Lehmann's bounds on two ¹A₁′ levels of two electrons on three charges 5/4 (equilateral triangle, R = 1.25 bohr)

Two electrons move in the continuum around fixed point charges: X(1), X(2) and X(3) form an equilateral triangle of side R, where R = 1.25. In atomic units Ĥ = h₁ + h₂ + 1/r₁₂, with h = −∇²/2 − (5/4)/r_X(1) − (5/4)/r_X(2) − (5/4)/r_X(3). Energies omit the Coulomb energy among the centres, 3·(25/16)/1.25 = 3.75. The point group is D3h, with X(1) at (0.72, 0, 0), X(2) at (−0.36, 0.63, 0) and X(3) at (−0.36, −0.63, 0). In the sector ¹A₁′ (totally symmetric), the levels are E₀ ≤ E₁ ≤ …, with each multiplet counted once. Enclose the lowest few together.

Energy bounds are rounded outwards (lower ones and ρ down, upper ones up), and certified gaps are rounded up. The height above E₀ and its percentage come from the printed bounds.

The states of h below −0.33 are counted by the eigenvalues above 1 of its Birman–Schwinger kernel. Expanding that in 1518 Sturmians, with a bound on the rest, shows that eigenvalue number 31 is at most 0.943, so there are only 30: 7×a₁′ + 6×e′ + 4×a₂″ + 3×e″ + a₂′. Gaussian orbitals |i⟩ approximate those, and 2×e′ + e″ + 2×a₁′ + a₂″ more allow for correlation. Bounds on their residuals prove h ≥ Σ eᵢ|i⟩⟨i| − 0.33(1 − P), where P projects on all 39. These are the main ones used below, with their radius about the centre of charge and their e:

orbital | √⟨r²⟩ | e
1a₁′ | 0.996 | −3.1139
1e′ | 1.50 | −1.7909
2a₁′ | 2.66 | −1.1297
3a₁′ | 3.1 | −0.7537
4a₁′ | 5.2 | −0.5769
5a₁′ | 5.0 | −0.4471
6a₁′ | 6.1 | −0.4281

Without repulsion a configuration has its bare energy, the sum of its e. A state with an electron outside P is only known to lie above −3.1139 − 0.33 = −3.4439, a ceiling on every bound from these orbitals. Bazley's projection restores part of the repulsion: by Cauchy–Schwarz, 1/r₁₂ is at least the operator that is (Q r₁₂ Q)⁻¹ on a set Q of configurations and 0 elsewhere, so that replacement lowers every level.

Alone in Q, a configuration is lifted by 1/⟨r₁₂⟩, which is less than its true ⟨1/r₁₂⟩, while the others stay at their bare energies. The lowest few are:

sector | configuration | bare | ⟨r₁₂⟩ | bare + 1/⟨r₁₂⟩ | ⟨1/r₁₂⟩
¹A₁′ | (1a₁′)² | −3.1139 − 3.1139 = −6.2278 | 1.287 | −5.45 | 1.01
¹A₁′ | 1a₁′ 2a₁′ | −3.1139 − 1.1297 = −4.2436 | 2.617 | −3.86 | 0.526
¹A₁′ | 1a₁′ 3a₁′ | −3.1139 − 0.7537 = −3.8676 | 3.050 | −3.54 | 0.398
¹A₁′ | 1a₁′ 4a₁′ | −3.1139 − 0.5769 = −3.6908 | 4.948 | −3.49 | 0.278
¹A₁′ | (1e′)² | −1.7909 − 1.7909 = −3.5818 | 1.853 | −3.04 | 0.784
¹A₁′ | 1a₁′ 5a₁′ | −3.1139 − 0.4471 = −3.5610 | 4.787 | −3.35 | 0.242
¹A₁′ | 1a₁′ 6a₁′ | −3.1139 − 0.4281 = −3.5420 | 5.814 | −3.37 | 0.226

That projection supplies a ρ ≤ Eₙ. Take the lowest n Ritz functions ψ of K correlated Gaussians, with upper bounds λ and residuals r = (Ĥ − λ)ψ. If their matrix of (Ĥ − x)(Ĥ − ρ) has k negative eigenvalues, then at least k levels lie between x and ρ, so Eₙ₋ₖ > x. That is Lehmann's bound. Even with half its kinetic energy, h is certified to stay above −4.1. So with T the electrons' kinetic energy and any s > 0, Ĥ + c ≥ (T + s)/2 for c = 8.2 + s/2. Dividing the product by Ĥ + c gives a weighted bound, in which (ρ + c)μ takes the place of ‖r‖² when x is near λ, for a certified μ ≥ 2⟨r|(T + s)⁻¹|r⟩. For comparison, "one by one" estimates the gap from applying that to single functions from the top down, each taking as its ρ the better of the result for the level above and Bazley's bound on it.

¹A₁′ has 9·10/2 (a₁′⊗a₁′) + 8·9/2 (e′⊗e′) + 5·6/2 (a₂″⊗a₂″) + 4·5/2 (e″⊗e″) + 1·2/2 (a₂′⊗a₂′) = 107 configurations. With Q made from the lowest orbitals:

orbitals | size of Q | E₀ ≥ | E₁ ≥ | E₂ ≥
1 | 1 | −5.4506 | −4.2436 | −3.8676
3 | 2 | −5.4253 | −4.2436 | −3.8676
4 | 3 | −5.4215 | −4.2436 | −3.8676
5 | 5 | −5.4046 | −3.8676 | −3.8383
9 | 8 | −5.4029 | −3.8676 | −3.8367
13 | 16 | −5.3977 | −3.8328 | −3.6908
18 | 30 | −5.3931 | −3.8246 | −3.5420
30 | 66 | −5.3894 | −3.8210 | −3.5358
35 | 85 | −5.3846 | −3.8206 | −3.5324
39 | 107 | −5.3407 | −3.7962 | −3.5320

Take n = 2, ρ = −3.532, s = 2 and c = 9.2. In brackets is each Ritz value's gap to its weighted lower bound, with both rounded outwards:

K | λ₀ | λ₁ | seconds
4 | −5.268 (0.270) | −3.750 (1.271) | 0.4
8 | −5.294 (0.070) | −3.775 (0.358) | 1
16 | −5.302 (0.014) | −3.781 (0.061) | 2.5
32 | −5.3038 (0.0016) | −3.7830 (0.0095) | 5.9
64 | −5.30397 (0.00016) | −3.7832 (0.0011) | 17
128 | −5.303990 (0.000015) | −3.78324 (0.00011) | 58

At K = 128, the certified gaps compare with the estimates from the matrix's diagonal alone:

level | ‖r‖²/(ρ − λ) | unweighted gap | μ(ρ + c)/(ρ − λ) | weighted gap | one by one
E₀ | 0.0450/1.771990 ≈ 0.025 | 0.026 | 4.50×10⁻⁶·5.668/1.771990 ≈ 1.4×10⁻⁵ | 0.000015 | 1.6×10⁻⁵
E₁ | 0.0269/0.25124 ≈ 0.11 | 0.11 | 4.52×10⁻⁶·5.668/0.25124 ≈ 0.00010 | 0.00011 | 0.00010

level | leading configurations (uncertified) | best enclosure | height above E₀
E₀ | (1a₁′)² 97% | [−5.304005, −5.303990] | —
E₁ | 1a₁′ 2a₁′ 87%, 1a₁′ 4a₁′ 9% | [−3.78335, −3.78324] | [1.520640, 1.520765] (±0.0041%)